Delsarte–Yudin and Cohn–Woo three-point bounds for 10 axes on ℝP² with the Riesz repulsion 1/r^(3/2)

N = 10 undirected axes in ℝ³ act as classical particles. Two at an angle θ have the distance r = sin θ. The energy E sums 1/r^(3/2) over all 45 pairs, and E₀ is its minimum.

Bounds are rounded outwards (lower ones down, upper ones up). The percentages that pairs and triples leave or close come from the printed bounds.

With t = cos²θ, a pair has f(t) = 1/(1 − t)^(3/4). The zonal polynomials of ℝP² are P₁ = (3t − 1)/2, P₂ = (35t² − 30t + 3)/8, P₃ = (231t³ − 315t² + 105t − 5)/16, P₄ = (6435t⁴ − 12012t³ + 6930t² − 1260t + 35)/128, … By the addition theorem, each structure factor S_k = 1 + (1/5) Σ_pairs P_k(t) is a sum of squares. For h = Σ c_k P_k,
E = 50 c₀ − 5 h(1) + Σ_pairs (f − h) + 5 Σ_(k≥1) c_k S_k,
so E₀ ≥ 50 c₀ − 5 h(1) if h ≤ f and c₁, c₂, … ≥ 0.

Where should h touch f? The uniform moments are ⟨t^j⟩ = 1/3, 1/5, 1/7, … If S₁ to S_m vanished, a particle's 9 partners would have Σ t^j = 10⟨t^j⟩ − 1 = 7/3, 1, 3/7, … up to j = m. Rule m, the Gauss or Radau quadrature for these sums, puts w partners at each root t of a polynomial. As f's derivatives are nonnegative, its Hermite interpolant there is an h ≤ f. Each has c_k ≥ 0, and proves E₀ ≥ 5 Σ w f. The last column is the rule's own 1 + Σ w P_(m+1)(t), which no real configuration can make negative. All entries are calculated from the unrounded t and w.
m | polynomial | t (w) | f(t) | lower bound | S_(m+1)
1 | 27t − 7 | 7/27 (9) | 1.252 | 56.35 | −1.7
2 | t(7t − 3) | 0 (3.56), 3/7 (5.44) | 1.000, 1.522 | 59.197 | 0
The rule for m = 3 is the same. Rule 2 has S₄ = 3.6, S₅ = −0.40, S₆ = 0.56, S₇ = 1.0, S₈ = 2.6. Imposing S_k ≥ 0 up to k = 14 gives 59.239.

For an explicit h of degree 2, round the nodes to 0, 0.4, 0.4 (doubled where h is tangent). Calculated unrounded and shown to 4 decimals, f's divided differences are
order 0: 1, 1.4669, 1.4669
order 1: 1.1671, 1.8336
order 2: 1.6661
h = 1 + 1.1671t + 1.6661t(t − 0.4)
= 1 + 0.5007t + 1.6661t²
= 1.5001 + 1.2858 P₁ + 0.3808 P₂.
Here f − h = t(t − 0.4)² f⁽³⁾(ξ)/6 ≥ 0, h(1) = 3.167 and E₀ ≥ 59.17.

Could real particles follow rule 2? Call its shells A, B. The polynomials ℓ_a = Σ ℓ_ak P_k that are 1 on shell a and 0 on the others are 0.2222 − 1.5556 P₁, 0.7778 + 1.5556 P₁. Sums of their products would be uniform averages, so a pair in shell c, at t, would carry 10 Σ ℓ_ak ℓ_bk P_k(t)/n_k − ℓ_a(1)δ_bc − ℓ_b(1)δ_ac triangles with the other sides a and b, where n_k = 1, 5 counts harmonics. The table uses the unrounded t and ℓ.
ab on c | Gram determinant (best signs) | count
AA on A | 1 | 0.741
AB on A | 0.571 | 1.815
BB on A | 0.143 | 3.63
AA on B | 0.571 | 1.185
AB on B | 0.143 | 2.37
BB on B | 0.275 | 2.074
The counts aren't all integers.

For three distinct particles x, y, z let u = x·y, v = x·z, p = y·z − uv and q = (1 − u²)(1 − v²). The zonal polynomials of the azimuths about x become Q₀ = 1, Q₁ = p, Q₂ = 2p² − q, Q₃ = 4p³ − 3pq, Q₄ = 8p⁴ − 8p²q + q², Q₅ = 16p⁵ − 20p³q + 5pq², … Averaged over triples, for i, j of the parity of k, M_k[i, j] = 8⟨u^i v^j Q_k⟩ + ⟨u^(i+j) (1 − u²)^k⟩ is positive semidefinite, by the same addition theorem, and the Gram determinant requires q ≥ p². A semidefinite program adds this up to total degree D, and interval arithmetic verifies its bound.
D | moments | nearest shells t (w) with w > 0.06, uncertified | lower bound | seconds
8 | 14 | 0.01 (3.7), 0.43 (5.3) | no gain | 0.3
12 | 33 | 0.01 (3.5), 0.07 (0.2), 0.43 (5.3) | 59.246 | 0.8
16 | 63 | 0 (1.9), 0.02 (1.7), 0.29 (0.6), 0.44 (4.3), 0.51 (0.4) | 59.3364 | 1.1
20 | 107 | 0.0001 (2.3), 0.03 (1.2), 0.17 (0.4), 0.38 (1.6), 0.47 (3.5) | 59.3644 | 9.3
24 | 168 | 0.01 (3.2), 0.09 (0.6), 0.28 (0.5), 0.45 (4.8) | 59.3669 | 43
At D = 24 the partners aren't all resolved into sharp shells. Each t is a group's mean, and the rms spread about the means is 0.03.

The best of 1000 numerical descents has, numerically, the point group D6h, 3 kinds of site (6 + 3 + 1) and the Delaunay coordinations 5 (×6), 6 (×4). Its pairs lie at t = 0 (×9), 0.007 (×6), 0.048 (×3), 1/4 (×3), 0.390 (×6), 0.457 (×12), 0.483 (×6), where f = 1.000, 1.006, 1.038, 1.241, 1.450, 1.581, 1.641 (at the unrounded t). Its verified energy gives 59.3669 ≤ E₀ ≤ 59.3865. Random positions average 117.99, so the correlation energy (the amount that the upper bound saves) is 58.60. Pairs alone leave 0.25% of the correlation energy. Triples close 0% of that at D = 8, 4.7% at D = 12, 66.0% at D = 16, 85.0% at D = 20 and 86.7% at D = 24, leaving 0.033%.

At D = 16 the gain over pairs (uncertified) falls to 58% without M₁, 53% without M₂, 70% without M₃, 46% without M₄ and 50% without M₅. It stays above 95% without any one of q ≥ p² and M₀. These tests don't cover the other constraints. At D = 24, S₁ to S₆ are 0.00074, 0.0053, 0.19, 3.1, 0.24, 0.33 in the relaxed optimum and 2.0×10⁻⁵, 0.017, 0.17, 3.1, 0.18, 0.44 in the trial. No pair's slack can exceed the gap, so interval bounds on it show that a ground state has every r ≥ 0.39.